The best shape of cluster for the Hubbard model with exchange on the stacked Lieb lattice at n = 5/6

Spin-½ electrons move on an infinite three-dimensional lattice with sites A, B and C in each cell. Each cell's bonds, with the far end's cell offset in brackets, are of three types:
  α: A–B, A–C, B–A(1,0,0), C–A(0,1,0), with t = 1, J = 1
  β (between layers): A–A(0,0,1), with t = 0.25, J = 0.06
  γ (between layers): B–B(0,0,1), C–C(0,0,1), with t = 0.25, J = 0.06
Coordination numbers are 6 for A, and 4 for B and C.

  H = Σ_bonds [−t T_ij + J S_i·S_j] + Σ_sites U d_i,

with T_ij = Σ_σ (c†_iσ c_jσ + h.c.), n_i = n_i↑ + n_i↓, d_i = n_i↑ n_i↓ and S_i the spin at i. Here U = 6. There are n = 5/6 electrons per site, or 5/2 per cell, and e is the ground-state energy per site.

Which of these clusters of five sites gives the highest lower bound on e? Sites are named by position, so B100 is site B of cell (1,0,0).
  (a) A000 A001 A002 B002 B003
  (b) A000 A001 B001 B002 B003
  (c) A000 B000 B001 A101 A102
  (d) A000 B000 A001 C001 C002
  (e) A001 B001 B002 A100 A101
  (f) A000 A001 B001 C001 B002
  (g) A000 B000 A001 B001 A002
  (h) A000 B000 A001 B001 A100
  (i) A000 B000 C000 A001 B001

Bounds are rounded outwards (lower ones down, upper ones up). Gaps come from the printed numbers.

Averaging a ground state over the lattice's symmetries keeps its energy and gives equivalent terms equal means. The equivalent sites are B ~ C. So if a cluster operator h has the same total coefficient, for each type of term, as one cell of H − μ Σ n_i, then 3e − 2.5μ = ⟨h⟩, which is at least the lowest level λ of h over all sectors of particle number and Sᶻ. Each bound has its own best μ, and a cluster's means refer to a mixture of the lowest states of h with the right density. A cell has four α bonds, one β bond and two γ bonds, so with the sites numbered as listed, equal weights are:
cluster | bonds | shape | weight of a bond (α, β, γ) | of a site (A, B)
(a) | α 34, β 12 23, γ 45 | path | 4, 1/2, 2 | 1/3, 1
(b) | α 23, β 12, γ 34 45 | path | 4, 1, 1 | 1/2, 2/3
(c) | α 12 34, β 45, γ 23 | path | 2, 1, 2 | 1/3, 1
(d) | α 12 34, β 13, γ 45 | path | 2, 1, 2 | 1/2, 2/3
(e) | α 12 25, β 45, γ 23 | tree | 2, 1, 2 | 1/3, 1
(f) | α 23 24, β 12, γ 35 | tree | 2, 1, 2 | 1/2, 2/3
(g) | α 12 34, β 13 35, γ 24 | 4-ring, one dangling site | 2, 1/2, 2 | 1/3, 1
(h) | α 12 25 34, β 13, γ 24 | 4-ring, one dangling site | 4/3, 1, 2 | 1/3, 1
(i) | α 12 13 45, β 14, γ 25 | 4-ring, one dangling site | 4/3, 1, 2 | 1/2, 2/3

Upper bounds come from trial states. Uncorrelated sites, filled at random so as to minimize just the on-site terms, have energy 0. A Hartree–Fock state in a doubled cell (local spins up to 0.46, a net spin of 0.08 per site, densities that differ by up to 0.52 on equivalent sites) gives e ≤ −0.7518. Separate rods holding 11/21 of the bonds, in matrix-product states of bond dimension 120, give e ≤ −0.8957. A gap is the distance from a lower bound to −0.8957, relative to the energy 0.8957 gained over the uncorrelated sites.

Each bound is at its best μ. N lists the particle numbers in one optimal mixture, with uncertified probabilities.
cluster | equal weights | optimized weights | gap | N | seconds
(a) | −2.8299 | −2.2463 | 151% | 3 (0.014), 4 (0.503), 5 (0.472), 6 (0.011) | 0.3
(b) | −2.8744 | −2.2461 | 151% | 4 (0.76), 5 (0.24) | 0.3
(c) | −2.5047 | −2.1951 | 145% | 4 (0.53), 5 (0.47) | 0.2
(d) | −2.5222 | −2.2312 | 149% | 4 (0.748), 5 (0.248), others (0.004) | 0.2
(e) | −1.8582 | −1.6823 | 88% | 4 (0.84), 5 (0.16) | 0.2
(f) | −1.9032 | −1.7419 | 94% | 4 (0.79), 5 (0.21) | 0.2
(g) | −2.4909 | −2.1504 | 140% | 3 (0.14), 4 (0.29), 5 (0.52), 6 (0.05) | 0.2
(h) | −1.9080 | −1.6635 | 86% | 4 (0.85), 5 (0.15) | 0.3
(i) | −1.9222 | −1.7217 | 92% | 4 (0.79), 5 (0.21) | 0.2

Cluster (h) is best after optimization, while with equal weights (e) is best. Reweighting helps (b) most, by 0.6283.

The weights of (a), at μ = −1.63, round to
  h = −4 T_34 − 0.25 T_23 − 0.5 T_45 + 4 S_3·S_4 + 0.06 S_2·S_3 + 0.12 S_4·S_5 + 0.2 d_2 + 5.8 d_3 + 11.35 d_4 + 0.65 d_5 − 0.09 n_2 + 1.72 n_3 + 3.43 n_4 − 0.17 n_5.
With 0, 1, 2, … electrons the lowest levels are about 0.00, −1.61, −2.56, −2.666, −2.666, −2.666, −2.662, −2.46, −1.91, 11.21, 27.78. The proved minimum gives e ≥ [−2.6657 − 1.63 × 2.5]/3 = −2.2469. A separate certificate, not shown, has less rounded coefficients, and its own minimum over all particle numbers gives −2.2463.

The weights of (e), at μ = 0.63, round to
  h = −1.87 T_12 − 2.13 T_25 − 0.25 T_45 − 0.5 T_23 + 1.94 S_1·S_2 + 2.06 S_2·S_5 + 0.06 S_4·S_5 + 0.12 S_2·S_3 + 2.26 d_1 + 0.39 d_4 + 3.35 d_5 + 11.97 d_2 + 0.03 d_3 − 0.25 n_1 − 0.05 n_4 − 0.33 n_5 − 1.24 n_2 − 0.02 n_3.
The levels are about 0.00, −3.69, −6.44, −6.605, −6.623, −6.623, −6.584, −6.08, −3.78, 2.58, 14.22. The proved minimum gives e ≥ [−6.6231 + 0.63 × 2.5]/3 = −1.6827. A separate certificate with less rounded coefficients gives −1.6823.

For (h), at μ = 0.65, h is the sum over rows of the coefficient times the average of the operators.
operators | equal share | mean at equal shares (uncertified) | optimized coefficient, rounded
T_ij on α bonds, total −4:
  T_12 | 1/3 | 1.21 | −1.94
  T_25 | 1/3 | 1.22 | −1.99
  T_34 | 1/3 | 1.48 | −0.07
d_i on A, total 6:
  d_1 | 1/3 | 0.04 | 2.9
  d_3 | 1/3 | 0.13 | 0.45
  d_5 | 1/3 | 0.04 | 2.65
d_i on B and C, total 12:
  d_2 | 1/2 | 0.06 | 11.9
  d_4 | 1/2 | 0.05 | 0.1
S_i·S_j on α bonds, total 4:
  S_1·S_2 | 1/3 | −0.26 | 1.95
  S_2·S_5 | 1/3 | −0.27 | 2.04
  S_3·S_4 | 1/3 | −0.60 | 0.01
n_i on A, total −0.65:
  n_1 | 1/3 | 0.59 | −0.56
  n_3 | 1/3 | 1.07 | −0.03
  n_5 | 1/3 | 0.62 | −0.06
n_i on B and C, total −1.3:
  n_2 | 1/2 | 0.83 | −1.27
  n_4 | 1/2 | 0.91 | −0.03
The terms that leave no choice add −0.25 T_13 − 0.5 T_24 + 0.06 S_1·S_3 + 0.12 S_2·S_4.
The levels are about 0.00, −3.66, −6.42, −6.585, −6.616, −6.611, −6.51, −5.93, −3.53, 2.59, 14.10. The proved minimum gives e ≥ [−6.6164 + 0.65 × 2.5]/3 = −1.6638. A separate certificate with less rounded coefficients gives −1.6635. Equal weights let ⟨n_3⟩ exceed ⟨n_1⟩ by 0.48, and the optimum brings both to about 0.82.

The gap 0.7678 of (h) splits among the terms of H by the difference of their uncertified means:
term | coefficient per site | mean in the bound | in the best trial state | part of the gap
T_ij on α bonds | −4/3 | 1.1101 | 0.6261 | 0.645
T_ij on β bonds | −1/12 | 0.6807 | 0.0000 | 0.057
T_ij on γ bonds | −1/6 | 0.1306 | 0.0000 | 0.022
d_i on A | 2 | 0.0684 | 0.0529 | −0.031
d_i on B and C | 4 | 0.0460 | 0.0222 | −0.095
S_i·S_j on α bonds | 4/3 | −0.3184 | −0.1917 | 0.169
S_i·S_j on β bonds | 0.02 | −0.0976 | 0.0000 | 0.002
S_i·S_j on γ bonds | 0.04 | 0.0192 | 0.0000 | −0.001

Two shapes can share H, each adding its own λ. Pairing (h) with (i) gives −1.6422 and with (f) −1.6431, and pairing it with (a), (b), (c), (d), (e) or (g) gains nothing at this precision.

Result: −1.6422 ≤ e ≤ −0.8957, a gap of 83%. The lower bound comes from pairing (h) with (i), by a separate certificate that is not shown. The best mean-field energy found, −0.7518, is too high by 0.1439 to 0.8904.

With U and J set to zero, the optimized bounds become (a) −2.4966, (b) −2.4966, (c) −2.4434, (d) −2.4796, (e) −1.9720, (f) −2.0544, (g) −2.3939, (h) −1.9456 and (i) −2.0313, so the lead is unchanged.